Driven Jaynes–Cummings model with a Kerr term: bounds on ⟨σz⟩

A doublet (σz = ±1, σ₊ = σ₋† = |↑⟩⟨↓|) couples to an untruncated oscillator a. In units of a's quantum,
H = a†a + 2.5σz + 0.02a†²a² + 0.8(aσ₊ + a†σ₋) + 0.5(σ₊ + σ₋).
Enclose ⟨σz⟩ in the lowest of the states that H connects to |0,↓⟩ (no quanta).

Bounds are rounded outwards (lower ones down, upper ones up), and pivots are rounded down. Widths come from the printed numbers.

aσ₊ annihilates |0,↓⟩, and σ₊ and a†σ₋ alternately generate |0,↓⟩, |0,↑⟩, |1,↓⟩, |1,↑⟩, |2,↓⟩, …. In this chain d(n) = ⟨n|H|n⟩ and β(n) = ⟨n−1|H|n⟩², counting sites from 0.
|j,↓⟩: d(2j) = 0.02j² + 0.98j − 2.5, β(2j) = 0.64j.
|j,↑⟩: d(2j+1) = 0.02j² + 0.98j + 2.5, β(2j+1) = 0.25.
Thus d = −2.5, 2.5, −1.5, 3.5, −0.46, 4.54, 0.62, 5.62, … and β = 0, 0.25, 0.64, 0.25, 1.28, 0.25, 1.92, 0.25, ….

The lowest state is a trial state for H + εσz, whose lowest level therefore obeys E(ε) ≤ E(0) + ε⟨σz⟩. So E(0) is needed from above, and E(±ε) from below. The state ψ = (100, −11, 9, −1) has Σψ² = 10203 and Σdψ² = −25000 + 302.5 − 121.5 + 3.5 = −24815.5, and the links subtract 2(1100√0.25 + 99√0.64 + 9√0.25) ≥ 1267.4, so ⟨H⟩ ≤ (−24815.5 − 1267.4)/10203 ≤ −2.5563. Its own value of σz, (−10000 + 121 − 81 + 1)/10203 ≈ −0.976, is no bound.

For ε = 0.05, d(2j) = 0.02j² + 0.98j − 2.55 and d(2j+1) = 0.02j² + 0.98j + 2.55. For any weight q > 0, a link can lower the energy by at most qψ(n)² + (β/q)ψ(n−1)², by a completed square. So H ≥ diag R, with R(n) = d(n) − q(n) − β(n+1)/q(n+1) and q(0) = 0. The weights q(2j) = 0.8j and q(2j+1) = 5 give
R(2j) = 0.02j² + 0.98j − 2.55 − 0.8j − 0.05 = 0.02j² + 0.18j − 2.6,
R(2j+1) = 0.02j² + 0.98j + 2.55 − 5 − 0.8 = 0.02j² + 0.98j − 3.25.
Beyond site 3, R(n) ≥ R(4) = −2.16 ≥ x = −2.6054, so there the pivots of H − x, eliminated inwards by p(n) = d(n) − x − β(n+1)/p(n+1), are at least q(n). From q(4) = 1.6, rounding down:
p(3): 6.1554 − 1.28/1.6 → 5.3554
p(2): 1.0554 − 0.25/5.3554 → 1.0087
p(1): 5.1554 − 0.64/1.0087 → 4.5209
p(0): 0.0554 − 0.25/4.5209 → 0.0001
All are positive, so E(0.05) ≥ −2.6054.

For ε = −0.05, d(2j) = 0.02j² + 0.98j − 2.45 and d(2j+1) = 0.02j² + 0.98j + 2.45. The same q gives R(2j) = 0.02j² + 0.18j − 2.5 and R(2j+1) = 0.02j² + 0.98j − 3.35. Beyond site 3, R(n) ≥ R(4) = −2.06 ≥ x = −2.508, and from q(4) = 1.6:
p(3): 5.958 − 1.28/1.6 → 5.158
p(2): 1.058 − 0.25/5.158 → 1.0095
p(1): 4.958 − 0.64/1.0095 → 4.324
p(0): 0.058 − 0.25/4.324 → 0.0001
So E(−0.05) ≥ −2.508.

Hence ⟨σz⟩ ≥ (−2.6054 + 2.5563)/0.05 = −0.982 and ⟨σz⟩ ≤ (−2.5563 + 2.508)/0.05 = −0.966. With more digits in the energies:
last site kept | ε | lower | upper | width/range of σz
1 | ±0.1 | −1.07 | −0.87 | 0.10
1 | ±0.01 | −1.90 | −0.05 | 0.93
1 | ±0.001 | −10.2 | 8.3 | 9.3
3 | ±0.1 | −0.9764 | −0.9731 | 0.0017
3 | ±0.01 | −0.980 | −0.969 | 0.0055
3 | ±0.001 | −1.024 | −0.925 | 0.050
7 | ±0.1 | −0.9759 | −0.9736 | 0.0012
7 | ±0.01 | −0.97495 | −0.97472 | 1.2e-4
7 | ±0.001 | −0.974845 | −0.974821 | 1.2e-5

The curvature −E″(0) ≈ 0.022 adds about 0.022|ε| to the width at small ε, while errors in the energies are divided by |ε|. From the row with last site 7 and ε = ±0.001, −0.974845 ≤ ⟨σz⟩ ≤ −0.974821.